Building the Kantorovich potential of four electrons on 11 sites of a simple cubic lattice

A finite lattice model has four electrons, at most one per site. The sites are A (0,0,0), B (0,1,0), C (1,1,0), D (1,2,0), E (0,0,1), F (1,0,1), G (0,1,1), H (1,1,1), J (2,1,1), K (0,2,1), L (1,2,1). The screened pair energy 200 exp(−r/3)/r is rounded to w = 143, 88, 65, 51, 42, 36 at squared distances r² = 1, 2, 3, 4, 5, 6. The mean occupations are ρ = A 0.6, B 0.5, C 0.2, D 0.15, E 0.7, F 0.3, G 0.55, H 0.25, J 0.1, K 0.45, L 0.2. A plan is a mixture of configurations (lists of occupied sites) with these means, and V is the least mean repulsion of any plan. No quantum state with these occupations has less.

The pair energies are
    B   C   D   E   F   G   H   J   K   L
A 143  88  42 143  88  88  65  36  42  36
B     143  88  88  65 143  88  42  88  65
C         143  65  88  88 143  88  65  88
D              36  42  65  88  65  88 143
E                 143 143  88  42  51  42
F                      88 143  88  42  51
G                         143  51 143  88
H                             143  88 143
J                                  42  88
K                                     143

Given any potential u on the sites, call a configuration's repulsion minus its sum of u its net energy. If c is the lowest of the 330 net energies, averaging gives V ≥ c + Σ u_i ρ_i. Start from the Hartree potential Σ_{j≠i} w_ij ρ_j, rounded: u = A 316, B 366, C 357, D 268, E 327, F 331, G 401, H 390, J 226, K 277, L 295. The lowest is AFGL, with c = 439 − 316 − 331 − 401 − 295 = −904, so V ≥ −904 + 1336.7 = 432.7.

If every lowest configuration has at most k electrons in a set S, but ρ(S) > k, raising u on S by δ gains δ(ρ(S) − k), until a fuller configuration ties. Each step scans many sets for an S with a large gain. It lists the configurations that are lowest, then one that ties with them soonest and its present net energy. A site written twice counts double, and is raised by 2δ.
1. S = ABEG has ρ = 2.35 but gets 2 from AFGL. BEGL has 3 there, at 569 − 366 − 327 − 401 − 295 = −820, so δ = 84. Now u = (400, 450, 357, 268, 411, 331, 485, 390, 226, 277, 295), c = −1072, V ≥ 462.1.
2. S = CEFK has ρ = 1.65 but gets 1 from AFGL, BEGL. ACFG has 2 there, at 528 − 400 − 357 − 331 − 485 = −1045, so δ = 27. Now u = (400, 450, 384, 268, 438, 358, 485, 390, 226, 304, 295), c = −1099, V ≥ 479.65.
3. S = AEJK has ρ = 1.85 but gets 1 from ACFG, AFGL, BEGL. ACEG has 2 there, at 615 − 400 − 384 − 438 − 485 = −1092, so δ = 7. Now u = (407, 450, 384, 268, 445, 358, 485, 390, 233, 311, 295), c = −1106, V ≥ 485.6.
4. S = ADEJKL has ρ = 2.2 but gets at most 2 from ACEG, ACFG, AFGL, BEGL. ACEK has 3 there, at 454 − 407 − 384 − 445 − 311 = −1093, so δ = 13. Now u = (420, 450, 384, 281, 458, 358, 485, 390, 246, 324, 308), c = −1132, V ≥ 488.2.
5. S = ABGK has ρ = 2.1 but gets 2 from ACEG, ACEK, AFGL, BEGL. ABGL has 3 there, at 563 − 420 − 450 − 485 − 308 = −1100, so δ = 32. Now u = (452, 482, 384, 281, 458, 358, 517, 390, 246, 356, 308), c = −1196, V ≥ 491.4.
6. S = ABDEFHJ has ρ = 2.6 but gets 2 from ABGL, ACEG, ACEK, AFGL, BEGL. ADFG has 3 there, at 413 − 452 − 281 − 358 − 517 = −1195, so δ = 1. Now u = (453, 483, 384, 282, 459, 359, 517, 391, 247, 356, 308), c = −1198, V ≥ 492.
7. S = ABEFJ has ρ = 2.2 but gets 2 from ABGL, ACEG, ACEK, ADFG, AFGL, BEGL, BEHK. ABFG has 3 there, at 615 − 453 − 483 − 359 − 517 = −1197, so δ = 1. Now u = (454, 484, 384, 282, 460, 360, 517, 391, 248, 356, 308), c = −1200, V ≥ 492.2.
8. S = AABDEEFHJL has ρ = 4.1 but gets 4 from ABFG, ABGJ, ABGL, ACEG, ACEK, ADFG, AFGL, BEGJ, BEGL, BEHK. ABEK has 5 there, at 555 − 454 − 484 − 460 − 356 = −1199, so δ = 1. Now u = (456, 485, 384, 283, 462, 361, 517, 392, 249, 356, 309), c = −1204, V ≥ 492.3.

The lowest configurations can now be mixed into ρ, and such a plan attains the bound:
probability | configuration | repulsion | sum of u
0.25 | BEHK | 88 + 88 + 88 + 88 + 51 + 88 = 491 | 1695
0.15 | ADFG | 42 + 88 + 88 + 42 + 65 + 88 = 413 | 1617
0.15 | AFGL | 88 + 88 + 36 + 88 + 51 + 88 = 439 | 1643
0.1 | ABEK | 143 + 143 + 42 + 88 + 88 + 51 = 555 | 1759
0.1 | ACEG | 88 + 143 + 88 + 65 + 88 + 143 = 615 | 1819
0.1 | ACEK | 88 + 143 + 42 + 65 + 65 + 51 = 454 | 1658
0.1 | BEGJ | 88 + 143 + 42 + 143 + 42 + 51 = 509 | 1713
0.05 | BEGL | 88 + 143 + 65 + 143 + 42 + 88 = 569 | 1773
Hence V = 0.25·491 + 0.15·413 + 0.15·439 + 0.1·555 + 0.1·615 + 0.1·454 + 0.1·509 + 0.05·569 = 492.3, which is 176.46 below the mean field, Σ_{i<j} w_ij ρ_i ρ_j ≈ 668.76. Relative to that 176.46, the gap was 34% initially, 7.2% after step 2, 2.3% after step 4, 0.17% after step 6 and 0.057% after step 7.

Other starting points would have given:
trial potential | u, rounded | lowest | V ≥ | gap
zero | 0, 0, 0, 0, 0, 0, 0, 0, 0, 0, 0 | ADJK | 315 | 100%
the Fermi–Amaldi potential, 3/4 of Σ_{j≠i} w_ij ρ_j | 237, 275, 268, 201, 245, 249, 301, 293, 170, 208, 221 | ADFG | 428.25 | 36%
the potential of ρ less the one unit of charge nearest the site (its own first) | 259, 295, 243, 171, 284, 231, 337, 283, 133, 199, 181 | ADFG | 455.4 | 21%